Limits on short-range order in an alloy on the lattice of corner-sharing octahedra

The infinite lattice of corner-sharing octahedra consists of the integer points (x, y, z) with exactly one odd coordinate, with metric R² = x² + y² + z². A fraction θ of the sites hold solute atoms (n = 1), and the rest host atoms (n = 0). Each symmetry class of pairs has a mean P = ⟨nᵢnⱼ⟩ and a Warren–Cowley parameter α = (P − θ²)/(θ − θ²).

class | R² | example | pairs per site
1 | 2 | (1,0,0) to (0,1,0) | 4
2 | 4 | (0,1,0) to (2,1,0), ends share 2 class-1 neighbours | 2

Bound α₂ from both sides, over all arrangements with (θ, α₁) = (1/2, 0.05), (1/2, −0.3) or (2/5, −0.2).

An inequality that holds in every state of a small cluster can be averaged over all the cluster's symmetry images. That makes it a linear constraint on the moments (θ, P₁, P₂) in any configuration, periodic or not. Below, a, b, c, … are the values on a cluster's sites, in order, and brackets give the classes of their pairs. Coexisting domains of periodic structures attain any weighted mean of their moments.

For (1/2, 0.05), P = (1 + α)/4.
On the equilateral triangle a (1,0,0), b (0,1,0), c (0,0,1) [all pairs in class 1], the integer N = a+b+c has ⟨N⟩ = 3θ and ⟨N²⟩ = 3θ + 6P₁, so (N−1)(N−2) ≥ 0 gives L₁ = 1 − 3θ + 3P₁ ≥ 0.
P₁ = (3θ + L₁ − 1)/3 ≥ 1/6, so α₁ ≥ −1/3. Let I be solute atoms only where z ≡ 1 mod 2 (3-site cell, space group P4/mmm), with moments (1/3, 0, 1/3). Let II be host atoms only where x ≡ 1 mod 2 (3-site cell, space group P4/mmm), with moments (2/3, 1/3, 2/3). The mixture (1/2) I + (1/2) II attains it.
On (1,0,0), (0,1,0) [in class 1], L₂ = ⟨b(1−a)⟩ = θ − P₁ ≥ 0.
P₁ = θ − L₂ ≤ 1/2, so α₁ ≤ 1. Let III be the pure host, with moments (0, 0, 0). Let IV be the pure solute, with moments (1, 1, 1). The mixture (1/2) III + (1/2) IV attains it.

Now fix α₁ = 0.05, so that P₁ = 21/80.
On the right triangle a (1,0,0), b (0,1,0), c (2,1,0) [ab, ac in class 1; bc in 2], (b+c−a)(b+c−a−1) ≥ 0 gives L₃ = θ − 2P₁ + P₂ ≥ 0.
P₂ = 2P₁ + L₃ − θ ≥ 1/40, so α₂ ≥ −9/10. Let V be solute atoms only where x + y − z ≡ 1 mod 4 (6-site cell, space group R-3m), with moments (1/2, 1/4, 0). The mixture (1/40) III + (19/20) V + (1/40) IV attains it.
On (0,1,0), (2,1,0) [in class 2], L₄ = ⟨b(1−a)⟩ = θ − P₂ ≥ 0.
P₂ = θ − L₄ ≤ 1/2, so α₂ ≤ 1. The mixture (1/40) III + (57/80) I + (21/80) IV attains it. These bounds on α₂ span 95% of a lone pair's range, −1 to 1.

For (1/2, −0.3), P = (1 + α)/4, so P₁ = 7/40.
On the sites of L₃, (a+b+c−1)(a+b+c−2) ≥ 0 gives L₅ = 1 − 3θ + 2P₁ + P₂ ≥ 0.
P₂ = 3θ + L₅ − 1 − 2P₁ ≥ 3/20, so α₂ ≥ −2/5. Let VI be solute atoms only at (0,0,−1), (0,1,0), (0,3,0), (0,0,1), (1,0,2), (1,2,2), with periods (2,2,0), (2,−2,0), (2,0,4) (12-site cell, space group Fmmm), with moments (1/2, 1/6, 1/6). The mixture (9/10) VI + (1/10) V attains it.
P₂ = θ − L₄ ≤ 1/2, so α₂ ≤ 1. The mixture (21/40) I + (9/20) II + (1/40) IV attains it. These bounds on α₂ span 70% of a lone pair's range, −1 to 1.

For (2/5, −0.2), P = (4 + 6α)/25, so P₁ = 14/125.
On the square a (1,0,0), b (0,1,0), c (2,1,0), d (1,2,0) [ab, ac, bd, cd in 1; ad, bc in 2], N = a+b+c+d has ⟨N⟩ = 4θ and ⟨N²⟩ = 4θ + 8P₁ + 4P₂, so (N−1)(N−2) ≥ 0 gives L₆ = 1 − 4θ + 4P₁ + 2P₂ ≥ 0.
P₂ = (4θ + L₆ − 1 − 4P₁)/2 ≥ 19/250, so α₂ ≥ −7/20. Let VII be solute atoms only at (2,1,0), (2,3,0), (0,0,1), (1,2,2), (3,2,2), (0,0,3), with periods (4,0,0), (0,4,0), (0,0,4) (24-site cell, space group Pm-3n), with moments (1/4, 0, 0). Let VIII be solute atoms only where 2x + z ≡ 0 mod 4 (6-site cell, space group P4₂/mmc), with moments (1/3, 0, 1/6). The mixture (12/125) VII + (57/125) VIII + (56/125) V attains it.
P₂ = θ − L₄ ≤ 2/5, so α₂ ≤ 1. The mixture (3/125) III + (108/125) I + (14/125) IV attains it. These bounds on α₂ span 81% of a lone pair's range, −2/3 to 1.

The searches whose results were kept took 0.02 s, with candidate clusters and inequalities already listed.